Weighted clusters for a compass–Heisenberg-type model on a six-coordinated trigonal net, K = (1, 1), J = 0.1

Spins 1/2 with Pauli matrices σ = (X, Y, Z) sit on an infinite six-coordinated trigonal net. Its 3D cell has six sites (A1 to A6), and A2(0,1,0) is A2 shifted by (0,1,0) cells. Each cell's 18 bonds form two symmetry classes:
class 1, K₁ = 1: x-bonds A1–A2, A1–A2(0,1,0), A1–A3, A1–A3(1,0,0), A2–A4, A2–A4(0,0,−1), A3–A5, A3–A5(0,0,−1), A4–A6, A4–A6(1,0,0), A5–A6, A5–A6(0,1,0) (making a connected net)
class 2, K₂ = 1: y-bonds A1–A4(0,1,−1), A1–A5, A4–A5(1,0,0); z-bonds A2–A3(1,0,0), A2–A6, A3–A6(0,1,−1) (making chains)
H = Σ K σᵞᵢσᵞⱼ + J Σ σᵢ·σⱼ counts each bond once, with J = 0.1. Here γ is the bond's own axis. Bound the ground-state energy per site, e.

Bounds are rounded outwards (lower ones down, upper ones up). Unless stated otherwise, gaps and percentages come from the printed numbers.

Let k₁, k₂ be the means of ⟨σᵞσᵞ⟩ over each class and c₁, c₂ those of ⟨σ·σ⟩ over each class. Then e = 2k₁ + k₂ + 0.2 c₁ + 0.1 c₂. A symmetry that permutes the bonds' axes permutes X, Y and Z with them, by a rotation that includes time reversal if the permutation is odd. One bond is diagonal in Bell states, with levels −1.3, −0.9, 1.1, 1.1. Term by term, e ≥ −3 × 1.3 = −3.9000.

Any state bounds e from above. These repeat a unit along the given cell vectors, perhaps with commuting or disjoint gates on top, so that interval arithmetic can evaluate them on the infinite lattice.
optimized unit | repeated by | e ≤
six unentangled spins | (1,0,0) (0,1,0) (0,0,1) | −2.1 + 10⁻⁶
six spins with 18 commuting gates exp(−iθSᶻSᶻ), one a bond, in local axes | (1,0,0) (0,1,0) (0,0,1) | −2.1634
one 12-site cluster | (1,0,0) (0,1,1) (0,1,−1) | −2.1420
one 12-site cluster joined by four 3-site gates | (1,0,0) (0,1,1) (0,1,−1) | −2.1632

For Anderson's cluster bound, spread one cell's total couplings, 12 for k₁, 6 for k₂, 1.2 for c₁ and 0.6 for c₂, over the matching terms in a cluster, to make an operator W. Averaged over its symmetry copies, ⟨W⟩ = 6e in the ground state, so e ≥ λ/6 for its lowest eigenvalue λ. The weights can be tuned, and other terms added with weights that cancel over equivalent places, since neither changes that average. These are six of 49 clusters tried with tuned weights, each the best trade-off of bound and simplicity in its size range, except V, picked as a weaker contrast:
I, A1 with four of its six neighbours: A1, A2, A3(1,0,0), A5, A4(0,1,−1)
II, A1 with its six neighbours: A1, A5, A4(0,1,−1), A3, A2(0,1,0), A2, A3(1,0,0)
III, A1 with its six neighbours and two further sites: A1, A5, A4(0,1,−1), A3, A2(0,1,0), A2, A3(1,0,0), A6, A6(1,1,−1)
IV, A1 with its six neighbours and four further sites: A1, A5, A4(0,1,−1), A3, A2(0,1,0), A2, A3(1,0,0), A6(0,1,0), A6(0,1,−1), A6, A6(1,1,−1)
V, a class-2 bond with seven of its nine neighbours and two further sites: A1, A4(0,1,−1), A2(0,1,0), A3, A6(1,1,−1), A3(1,0,0), A6(0,1,−1), A5, A5(1,1,−1), A5(0,0,−1), A5(1,0,−1)
VI, a triangle with ten of its twelve neighbours: A1, A2, A3(1,0,0), A6, A6(1,1,−1), A4, A5(1,0,−1), A4(0,0,−1), A5(1,0,0), A5, A4(0,1,−1), A1(1,0,0), A1(0,−1,0)

The table has certified lower bounds on e, with the number of free weights in brackets. The gap is from a row's best bound to the best trial state's energy, relative to that energy's magnitude, 2.1634.
cluster | sites | bonds by class | equal weights | tuned weights | added pair terms | added four-site terms | gap | seconds
I | 5 | 2+3 | −2.4635 | −2.2080 (2) | −2.2033 (5) | none free | 1.8% | <0.1
II | 7 | 6+3 | −2.2598 | −2.1866 (6) | −2.1807 (14) | none free | 0.80% | 0.4
III | 9 | 8+5 | −2.2701 | −2.1811 (10) | −2.1717 (31) | not run | 0.38% | 1
IV | 11 | 10+7 | −2.2367 | −2.1781 (14) | −2.1697 (51) | not run | 0.29% | 8
V | 11 | 12+5 | −2.2356 | −2.1871 (14) | −2.1741 (46) | not run | 0.49% | 6
VI | 13 | 12+9 | −2.2154 | −2.1741 (18) | −2.1681 (81)* | not run | 0.22% | 71
A * marks a search that stopped early. On VI, tuned weights close 79% of the gap from −2.2154 and added pair terms 12%.

Number the sites of III from 1 to 9. Each row's terms share its weight evenly.
for | terms | equal weight | mean in a ground state of that W | tuned weight
k₁ | 1–4, 1–5 | 3 | −0.969 | 0.98
k₁ | 1–6, 1–7 | 3 | −0.805 | 11.86
k₁ | 2–4, 3–5 | 3 | −0.965 | −1.48
k₁ | 2–8, 3–9 | 3 | −0.892 | 0.64
k₂ | 1–2, 1–3 | 2.4 | −0.143 | 3.83
k₂ | 6–7 | 1.2 | −0.465 | 1.49
k₂ | 6–8, 7–9 | 2.4 | −0.411 | 0.68
c₁ | 1–4, 1–5 | 0.3 | −1.059 | 0.57
c₁ | 1–6, 1–7 | 0.3 | −0.909 | 0.5
c₁ | 2–4, 3–5 | 0.3 | −1.147 | 0.13
c₁ | 2–8, 3–9 | 0.3 | −1.290 | 0
c₂ | 1–2, 1–3 | 0.24 | 0.948 | −1.24
c₂ | 6–7 | 0.12 | 0.673 | 1.98
c₂ | 6–8, 7–9 | 0.24 | 0.731 | −0.14
Equal weights let k₁ be −0.969 on 1–4 but −0.805 on the equivalent 1–6. Tuning gives these two terms the weights 0.49 and 5.9, and both means become −0.947 in a mixture of the tuned W's lowest states. With these rounded weights, interval Cholesky factorization proves W ≥ −13.0870, so e ≥ −2.1812. The table's −2.1811 comes from a separate certificate, with the weights tuned to seven decimals.

That optimum still tells apart operators that the lattice makes equivalent. Added terms equalize the sets (a), (b) and (c) in turn, each the best of up to four tried, using five of the 21 further free weights.
set | added terms | mean just before its turn | weight
(a) | X₄X₅ | 0.978 | 0.809
(a) | X₄X₈, X₅X₉ | 0.961 | −0.809
(b) | Y₂Y₃ | 0.165 | 0.162
(b) | Z₆Z₉, Z₇Z₈ | 0.114 | −0.162
(c) | Z₁Z₄, Z₁Z₅ | −0.048 | 0.735
(c) | Y₁Y₆, Y₁Y₇ | −0.058 | −0.931
(c) | Z₂Z₄, Z₃Z₅ | −0.071 | −0.121
(c) | Z₂Z₈, Z₃Z₉ | −0.055 | 0.317
The 14 earlier weights are now 2.236, 10.379, −1.522, 0.907, 3.682, 1.307, 1.011, 0.196, 1.01, 0.144, −0.15, −0.65, 1.368, −0.118. With this rounding, W ≥ −13.0694, so e ≥ −2.1783, a gain of 0.0029. With unrounded weights, the three steps bring 36.3%, 24.3% and 39.4% of the gain. The table's −2.1717 comes from a separate certificate, with all 31 free weights tuned to seven decimals.

The best lower bound is the table's entry for VI with added pair terms, whose certificate isn't printed. So −2.1681 ≤ e ≤ −2.1634, which is 0.0634 to 0.0681 below the unentangled state's −2.1. Diagonalizing 12 sites with periods (1,1,0) (1,0,−1) (0,1,−1) gives an uncertified −2.1650.
uncertified mean | optimum of cluster VI | best trial state | difference × coefficient in e
k₁ | −0.9647 | −0.9712 | −0.0130
k₂ | −0.1281 | −0.1139 | 0.0142
c₁ | −1.0315 | −1.0278 | 0.0007
c₂ | 0.9692 | 0.9843 | 0.0015
The last column adds up to 0.0034, which differs from cluster VI's gap of 0.0047 as its optimum's means are only approximate.

Retuning cluster IV, without added terms, at other values of J gives these bounds, beside its uncertified means:
J | e ≥ | k₁ | k₂ | c₁ | c₂
−0.5 | −1.8900 | −0.77 | −0.15 | −0.24 | 0.89
−0.3 | −1.8829 | −0.90 | −0.17 | −0.60 | 0.93
−0.1 | −1.9867 | −0.95 | −0.17 | −0.84 | 0.95
0.3 | −2.4421 | −0.92 | −0.15 | −1.18 | 0.88
0.5 | −2.7705 | −0.85 | −0.17 | −1.25 | 0.71
0.9 | −3.5949 | −0.65 | −0.25 | −1.20 | 0.14
Used as a trial state at another J, the original ground state has energy e + (2c₁ + c₂)(J − 0.1), which can't be below that row's bound. Since e ≤ −2.1634, J = 0.3 gives 2c₁ + c₂ ≥ (−2.4421 + 2.1634)/0.2 ≥ −1.394 and J = −0.1 gives 2c₁ + c₂ ≤ (−1.9867 + 2.1634)/(−0.2) ≤ −0.883.